Two strictly correlated electrons in a harmonic wire

On a continuous line, ρ is the density of oscillator levels of unit length, occupied by 2 in n = 0. Pairs at distance d repel with w = 1/d. V is the least mean repulsion of any plan, a joint distribution of the two positions with density ρ.

Bounds on the repulsion are rounded outwards (lower ones down, upper ones up). Gaps come from the printed numbers.

Let N(x) be the mean number to the left of x. For falling, convex w, Seidl's plan is optimal (Colombo, De Pascale and Di Marino): draw t uniformly from (0, 1), and put the electrons where N(x) = t and t + 1. It keeps the count in every interval as steady as whole numbers allow. Here the electrons' territories meet at x = 0.00.

To bound its energy, cut t into K equal slices. Since w is convex, a pair's mean repulsion in a slice is at least w at its mean distance (Jensen), and at most the chord of w there, drawn across all distances that the positions' ranges allow (w at the least, if they are unbounded). For K = 5, with the chords from unrounded positions:
t | ranges of the positions | mean positions | repulsion ≥ | ≤
0 to 0.2 | −∞ to −0.91, 0.00 to 0.18 | −1.24, 0.09 | 0.751 | 1.104
0.2 to 0.4 | −0.91 to −0.60, 0.18 to 0.37 | −0.739, 0.273 | 0.988 | 1.052
0.4 to 0.6 | −0.60 to −0.37, 0.37 to 0.60 | −0.479, 0.479 | 1.043 | 1.104
0.6 to 0.8 | −0.37 to −0.18, 0.60 to 0.91 | −0.273, 0.739 | 0.988 | 1.052
0.8 to 1 | −0.18 to 0.00, 0.91 to ∞ | −0.09, 1.24 | 0.751 | 1.104

Averaging over the slices, with the last upper bound standing for V in gap/V:
K | V ≥ | V ≤ | gap/V | time
1 | 0.886 | no bound | – | <0.01 s
2 | 0.886 | 2.097 | 133% | <0.01 s
5 | 0.9042 | 1.0832 | 20% | <0.01 s
20 | 0.9123 | 0.9289 | 1.8% | 0.02 s
100 | 0.91344 | 0.91490 | 0.16% | 0.08 s
500 | 0.913549 | 0.913715 | 0.018% | 0.4 s

The dual certificate is the Kantorovich potential u, whose slope at x is the leftward force from the other electron when one is at x. With u(−∞) = 0, uncertified and from unrounded positions:
x | ρ | N(x) | the other | u′ | u
−1.75 | 0.053 | 0.013 | 0.0 | 0.322 | 0.571
−1.5 | 0.12 | 0.034 | 0.0 | 0.427 | 0.664
−1.25 | 0.24 | 0.077 | 0.1 | 0.575 | 0.788
−1 | 0.42 | 0.157 | 0.1 | 0.769 | 0.955
−0.75 | 0.64 | 0.289 | 0.3 | 0.977 | 1.174
−0.5 | 0.88 | 0.480 | 0.5 | 1.098 | 1.436
−0.25 | 1.1 | 0.724 | 0.8 | 0.962 | 1.701
0.25 | 1.1 | 1.276 | −0.8 | −0.962 | 1.701
0.5 | 0.88 | 1.520 | −0.5 | −1.098 | 1.436
0.75 | 0.64 | 1.711 | −0.3 | −0.977 | 1.174
1 | 0.42 | 1.843 | −0.1 | −0.769 | 0.955
1.25 | 0.24 | 1.923 | −0.1 | −0.575 | 0.788
1.5 | 0.12 | 1.966 | 0.0 | −0.427 | 0.664
1.75 | 0.053 | 1.987 | 0.0 | −0.322 | 0.571